Choosing moments to bound the energy of the anion of tropone in the Hubbard model

The neutral parent is C₇H₆O, with the SMILES O=C1C=CC=CC=C1. Its eight heavy atoms, numbered in that order, have one π orbital each, and the eight bonds are 1–2–…–8 and 2–8. The Hamiltonian is H = −t Σ hᵢⱼ + Σ εᵢnᵢ + U Σ nᵢ↑nᵢ↓, where hᵢⱼ = Σσ (c†ᵢσ cⱼσ + h.c.) hops along a bond. Here t = 1 and U = 2, so energies are in units of t. The site energy εᵢ is −1 on oxygen 1, and 0 elsewhere.

E₀ is the lowest energy of this finite lattice model with nine π electrons. Which of 10 families of constraints raise a lower bound on it most?

Bounds are rounded outwards (lower ones down, upper ones up), and in the table of candidates, shares between 1.5% and 2% are rounded down. Unless stated otherwise, gaps and percentages come from the printed numbers.

The Hückel levels are −2.199, −1.618, −1.247, −0.714, 0.445, 0.618, 1.802 and 1.912, so nine free electrons leave an open shell, with one in the orbital at 0.445, at a total of −11.11. With the interaction, the best determinant found gives E₀ ≤ −6.00265, and a Lanczos vector of spin 1/2 over 3920 determinants gives E₀ ≤ −6.43302. Their difference, 0.43037, serves as the correlation energy.

A ground state chosen with total Sᶻ = ½ makes the matrix ⟨A†B⟩ positive semidefinite for A, B in any list of operators, and has ⟨A†(Σnᵢ − 9)⟩ = ⟨A†(Sᶻ − ½)⟩ = 0, so the least ⟨H⟩ under these conditions is a lower bound. The first list has 1, cᵢσ, nᵢ, nᵢ↑nᵢ↓, cᵢ↑cᵢ↓, the spins Sᵢ and their adjoints. Averaging over the symmetry (3↔8, 4↔7, 5↔6) leaves 214 unknown moments, and the bound is −9.05388. No state has the optimal moments found. They make atom 2 empty, single and double with probabilities p₀ = 0.000, p₁ = 1.000 and p₂ = 0.000, for which Cauchy–Schwarz limits √(⟨h₁₂⟩² + ⟨h₂₃⟩² + ⟨h₂₈⟩²) to √(8p₁)(√p₀ + √p₂) = 0.00, yet they have √(1.042² + 1.106² + 1.106²) = 1.88.

At atom 2 the equations of motion are
  [c₂↑, H] = −c₁↑ − c₃↑ − c₈↑ + 2n₂↓c₂↑,
  [n₂↓c₂↑, H] = 2n₂↓c₂↑ − (n₂↓c₁↑ − S⁻₂c₁↓ + c†₁↓c₂↑c₂↓) − (n₂↓c₃↑ − S⁻₂c₃↓ + c†₃↓c₂↑c₂↓) − (n₂↓c₈↑ − S⁻₂c₈↓ + c†₈↓c₂↑c₂↓).
They suggest some of these 10 candidates, each taken together with adjoints, spin-rotated images and i ↔ j:
- Hubbard operators: nᵢ↓cᵢ↑ on the 8 atoms
- hops: Σσ c†ᵢσ cⱼσ on the 8 bonds
- spin-flip hops: c†ᵢ↑cⱼ↓ on the 8 bonds
- spin-dressed electrons: Sᶻᵢcⱼ↑ + S⁻ᵢcⱼ↓ on the 8 bonds
- pair-dressed holes: c†ⱼ↓cᵢ↑cᵢ↓ on the 8 bonds
- electron triples: cᵢ↑cᵢ↓cⱼ↑ on the 8 bonds
- spin twists: Sᵢ×Sⱼ on the 8 bonds
- distant spin dressings: Sᶻᵢcₖ↑ + S⁻ᵢcₖ↓ on the 9 pairs i, k two bonds apart
- two-site density matrices: ρ ⪰ 0 on the 8 bonds
- three-site density matrices: ρ ⪰ 0 on the 9 connected triples

Each round tries every candidate left. The table gives the share of the remaining gap that it closes, and the best is kept. A row ends when its family is kept. Nothing tried in round 6 reaches 2%, so we stop there. Figures for sets whose bounds aren't printed use unrounded values.

candidate | round 1 | round 2 | round 3 | round 4 | round 5 | round 6
Hubbard operators | 83%
hops | 35% | 0% | 1% | 0.4% | 0.4% | 0.3%
spin-flip hops | 1% | 0% | 1.8% | <0.1% | 0.1% | 0%
spin-dressed electrons | 0% | 53%
pair-dressed holes | 41% | 10% | 9% | 12% | 25%
electron triples | 0% | 0% | 0% | 0% | 1% | 1%
spin twists | 0% | 0% | 1% | 0% | 0% | 0%
distant spin dressings | 0% | 33% | 32%
two-site density matrices | 35% | 7% | 3% | 3% | 0% | 0%
three-site density matrices | 71% | 25% | 24% | 18%

round | added | moments | largest block | seconds for the kept set | E₀ ≥ | gap/correlation energy
1 | Hubbard operators | 304 | 14 | 0.1 | −6.88193 | 104%
2 | spin-dressed electrons | 619 | 19 | 0.5 | −6.64552 | 49%
3 | distant spin dressings | 1240 | 28 | 2.9 | −6.57648 | 33%
4 | three-site density matrices | 1818 | 28 | 7.7 | −6.54996 | 27%
5 | pair-dressed holes | 2348 | 37 | 11 | −6.52050 | 20%

The spin-dressed electrons work together with the Hubbard operators: they raise the bound by under 0.001 in round 1, but by 0.23641 in round 2. Once the Hubbard operators are in, the gain from three-site density matrices falls from 1.848 to 0.112. Leaving one family out of the final set multiplies its gap by 2.3 (Hubbard operators), 1.80 (spin-dressed electrons), 1.45 (distant spin dressings), 1.44 (three-site density matrices) and 1.34 (pair-dressed holes).

Here are some uncertified moments of the optima found, beside the symmetry-averaged trial state's. Spin correlations are left out where the energy needn't fix them yet.

moment | round 1 | round 2 | round 5 | trial state
⟨n₁⟩ | 1.547 | 1.541 | 1.540 | 1.532
⟨n₂⟩ | 1.027 | 1.007 | 0.996 | 0.966
⟨n₃⟩ | 1.081 | 1.102 | 1.117 | 1.136
⟨n₄⟩ | 1.063 | 1.049 | 1.038 | 1.026
⟨n₅⟩ | 1.069 | 1.075 | 1.077 | 1.089
⟨n₁↑n₁↓⟩ | 0.556 | 0.557 | 0.558 | 0.555
⟨n₂↑n₂↓⟩ | 0.188 | 0.195 | 0.195 | 0.185
⟨n₃↑n₃↓⟩ | 0.171 | 0.205 | 0.223 | 0.242
⟨n₄↑n₄↓⟩ | 0.178 | 0.185 | 0.188 | 0.195
⟨n₅↑n₅↓⟩ | 0.174 | 0.195 | 0.204 | 0.224
⟨h₁₂⟩ | 1.171 | 1.179 | 1.189 | 1.243
⟨h₂₃⟩ | 0.967 | 0.982 | 0.983 | 0.972
⟨h₃₄⟩ | 1.192 | 1.168 | 1.140 | 1.122
⟨h₄₅⟩ | 1.143 | 1.188 | 1.235 | 1.317
⟨h₅₆⟩ | 1.139 | 1.092 | 1.041 | 0.963
⟨S₁·S₂⟩ | – | −0.168 | −0.167 | −0.194
⟨S₂·S₃⟩ | – | −0.180 | −0.150 | −0.133
⟨S₃·S₄⟩ | – | −0.251 | −0.215 | −0.183
⟨S₄·S₅⟩ | – | −0.271 | −0.257 | −0.260
⟨S₅·S₆⟩ | – | −0.226 | −0.178 | −0.119

With the multipliers checked in interval arithmetic, the families kept give −6.52050 ≤ E₀ ≤ −6.43302. For other values of U, here is the bracket with the first list and Hubbard operators, and the share of it that one more family closes.

U | 1 | 4 | 8 | 16
E₀ ≤ | −8.632 | −2.781 | 2.765 | 11.754
E₀ ≥ | −8.798 | −3.684 | 1.439 | 10.257
hops | 0% | 0% | 0% | 0%
spin-flip hops | 0% | 0% | 0% | 0%
spin-dressed electrons | 55% | 49% | 51% | 53%
pair-dressed holes | 14% | 7% | 5% | 3%
electron triples | 0% | 0% | 0% | 0%
spin twists | 0% | 0% | 0% | 0%
distant spin dressings | 45% | 25% | 26% | 25%
two-site density matrices | 3% | 12% | 32% | 58%
three-site density matrices | 20% | 39% | 61% | 79%